Order of two Bloch levels at Γ in a tetragonal lattice with space group P4₂/nbc

A particle in the infinite continuum has H = −∇² + V, with

V = C₁ + C₂
C₁ = cos 2x cos z − cos 2y cos z
C₂ = sin 2x cos y sin z + cos x sin 2y sin z

The coordinates are the phases bᵢ·r of the cell's reciprocal basis, so ∇² = ∂x² + ∂y² + 0.25∂z², with energies in units of ħ²b₁²/2m. Reciprocal vectors G = (h, j, l) have integer entries, and |G|² = h² + j² + 0.25l².

At Bloch vector k = (0, 0, 0), sector A is even under (x, y, z) → (−x, y + π, z), and odd under (−y, −x, z + π) and (x + π, y + π, −z). Sector B is even under (−x, y + π, z) and (x + π, y + π, −z), and odd under (−y, −x, z + π). Bound their lowest levels, E_A and E_B, and Δ = E_B − E_A.

Bounds are rounded outwards (lower ones down, upper ones up). Percentages, and bounds on Δ for this V, come from the printed numbers.

Term by term V ≥ −(1×2 + 1×2) = −4, and subdividing the cell proves V ≥ v = −2.01.

Sector A has symmetrized waves of kinetic energy 0.25, 2.25, 2.25, …, of which 13 are needed.

function | kinetic energy t | mean square
f₁ = sin z | 0.25 | 1/2
f₂ = sin x sin y sin z | 2.25 | 1/8
f₃ = cos 2x sin z + cos 2y sin z | 4.25 | 1/2
f₄ = sin 2x cos y + cos x sin 2y | 5 | 1/2
f₅ = cos 2x sin 2z − cos 2y sin 2z | 5 | 1/2
f₆ = sin 2x cos y cos z − cos x sin 2y cos z | 5.25 | 1/4
f₇ = sin 2x cos y cos 2z + cos x sin 2y cos 2z | 6 | 1/4
f₈ = sin 3x sin y sin z + sin x sin 3y sin z | 10.25 | 1/4
f₉ = cos 3x sin 2y cos z − sin 2x cos 3y cos z | 13.25 | 1/4
f₁₀ = cos 4x sin z + cos 4y sin z | 16.25 | 1/2
f₁₁ = sin 4x cos y cos z − cos x sin 4y cos z | 17.25 | 1/4
f₁₂ = sin 3x sin 3y sin z | 18.25 | 1/8
f₁₃ = cos 4x cos 2y sin z + cos 2x cos 4y sin z | 20.25 | 1/4

C₁f₁ = (1/2) f₅
C₂f₁ = (1/2) f₄ − (1/2) f₇
Vf₁ = 0.5 f₄ + 0.5 f₅ − 0.5 f₇
C₁f₄ = −(1/2) f₆ + (1/2) f₉ + (1/2) f₁₁
C₂f₄ = (1/2) f₁ + (1/2) f₂ + (1/4) f₃ + (1/2) f₈ − (1/4) f₁₀ + (1/2) f₁₂ − (1/4) f₁₃
Vf₄ = 0.5 f₁ + 0.5 f₂ + 0.25 f₃ − 0.5 f₆ + 0.5 f₈ + 0.5 f₉ − 0.25 f₁₀ + 0.5 f₁₁ + 0.5 f₁₂ − 0.25 f₁₃

So f₁ has energy θ = 0.25, and squared couplings (after normalization) w₄ = 0.5² = 0.25, w₅ = 0.5² = 0.25 and w₇ = 0.5²/2 = 0.125. Orthogonal to f₁ and f₄, H ≥ t + v ≥ 2.25 − 2.01 = 0.24. So E = 0.075 is a lower bound if the Schur complement of H − E on f₁ and f₄ is nonnegative. Each other function lowers that by at most the product of its couplings over t + v − E, which leaves 1/2 × [[a, b], [b, c]], with
a = 0.175 − 0.25/2.915 − 0.125/3.915 ≥ 0.0573
c = 4.925 − 0.0625/0.165 − 0.0625/2.165 − 0.125/3.165 − 0.125/8.165 − 0.125/11.165 − 0.0625/14.165 − 0.125/15.165 − 0.0625/16.165 − 0.03125/18.165 ≥ 4.4331
b = 0.5
As a > 0 and ac ≥ b², E_A ≥ 0.075. From above, f₁ + u f₄ has energy (0.25 + u + 5 u²)/(1 + u²), and u = −0.1 gives E_A ≤ 0.199.

Sector B starts at t = 0.25, 2.25, 2.25, …, of which nine are needed.

function | t | mean square
g₁ = cos z | 0.25 | 1/2
g₂ = cos 2x − cos 2y | 4 | 1
g₃ = cos 2x cos 2z − cos 2y cos 2z | 5 | 1/2
g₄ = sin 2x cos y sin z − cos x sin 2y sin z | 5.25 | 1/4
g₅ = sin 2x cos y sin 2z + cos x sin 2y sin 2z | 6 | 1/4
g₆ = cos 2x cos 2y cos z | 8.25 | 1/8
g₇ = cos 3x sin 2y sin z − sin 2x cos 3y sin z | 13.25 | 1/4
g₈ = cos 4x cos z + cos 4y cos z | 16.25 | 1/2
g₉ = sin 4x cos y sin z − cos x sin 4y sin z | 17.25 | 1/4

C₁g₁ = (1/2) g₂ + (1/2) g₃
C₂g₁ = (1/2) g₅
Vg₁ = 0.5 g₂ + 0.5 g₃ + 0.5 g₅
C₁g₂ = g₁ − 2 g₆ + (1/2) g₈
C₂g₂ = −(1/2) g₄ + (1/2) g₇ + (1/2) g₉
Vg₂ = g₁ − 0.5 g₄ − 2 g₆ + 0.5 g₇ + 0.5 g₈ + 0.5 g₉

Here θ = 0.25, and w₂ = 0.5²×2 = 0.5, w₃ = 0.5² = 0.25 and w₅ = 0.5²/2 = 0.125. Keeping g₁ and g₂, with E = 0.005 below 2.25 − 2.01:
a = 0.245 − 0.25/2.985 − 0.125/3.985 ≥ 0.1298
c = 7.99 − 0.125/3.235 − 1/6.235 − 0.125/11.235 − 0.25/14.235 − 0.125/15.235 ≥ 7.754
b = 1
As a > 0 and ac ≥ b², E_B ≥ 0.005. From above, g₁ + u g₂ has energy (0.25 + 2 u + 8 u²)/(1 + 2 u²), and u = −0.13 gives E_B ≤ 0.122.

So far −0.194 ≤ Δ ≤ 0.047, which leaves the order open. Now let P project on a sector's n functions of least kinetic energy, listed above or not. Ritz's upper bound ignores the rest. Schur's lower bound keeps the couplings to them, but lowers V to −2.01 among them. Aronszajn's lowers W = V + 2.01 ≥ 0 to WP(PWP)⁻¹PW, and also bounds the second level, which Temple's inequality needs.

sector | n | Ritz (upper) | Schur | Aronszajn | Temple | (upper − best lower)/splitting | time
A | 1 | 0.25 | 0.04 | 0.06 | no bound | 247% | 4 ms
A | 3 | 0.25 | 0.04 | 0.06 | −0.13 | 247% | 3 ms
A | 7 | 0.146 | 0.111 | 0.113 | 0.072 | 43% | 4 ms
A | 16 | 0.1240 | 0.1226 | 0.1226 | 0.1164 | 1.8% | 5 ms
A | 38 | 0.12318 | 0.12279 | 0.12279 | 0.11993 | 0.51% | 6 ms
A | 84 | 0.12283185 | 0.12283143 | 0.12283143 | 0.12282499 | 0.00055% | 17 ms
B | 1 | 0.25 | −0.11 | −0.06 | no bound | 403% | 4 ms
B | 3 | 0.25 | −0.11 | −0.06 | −0.28 | 403% | 4 ms
B | 7 | 0.071 | 0.034 | 0.037 | −0.011 | 44% | 4 ms
B | 16 | 0.0471 | 0.0457 | 0.0457 | 0.0388 | 1.8% | 5 ms
B | 36 | 0.04620 | 0.04590 | 0.04590 | 0.04384 | 0.39% | 7 ms
B | 80 | 0.04593214 | 0.04593158 | 0.04593158 | 0.04592335 | 0.00073% | 14 ms

Hence −0.07690027 ≤ Δ ≤ −0.07689929, and B is lower. Among all the levels at this k (uncertified), E_A is band 3 and E_B is band 2.

First-order perturbation theory gives Δ = 0, missing the splitting. Second order gives 0.25 − 0.5/4.75 − 0.125/5.75 ≈ 0.12300 for A, which is provably too high, by about 0.22% of |Δ|. For B it gives 0.25 − 0.5/3.75 − 0.25/4.75 − 0.125/5.75 ≈ 0.04230, which is provably too low, by about 4.7% of |Δ|.

By Hellmann–Feynman, ⟨C⟩ is a level's slope in that term's amplitude. Every term has mean 0 in f₁ and g₁. The means in the converged states are uncertified, and the last column is proved.

term | mean in state A | in state B | Δ without the term
C₁ | −0.11 | −0.36 | [0.0529, 0.0530]
C₂ | −0.15 | −0.04 | [−0.130, −0.129]

Removing C₁ reverses the order.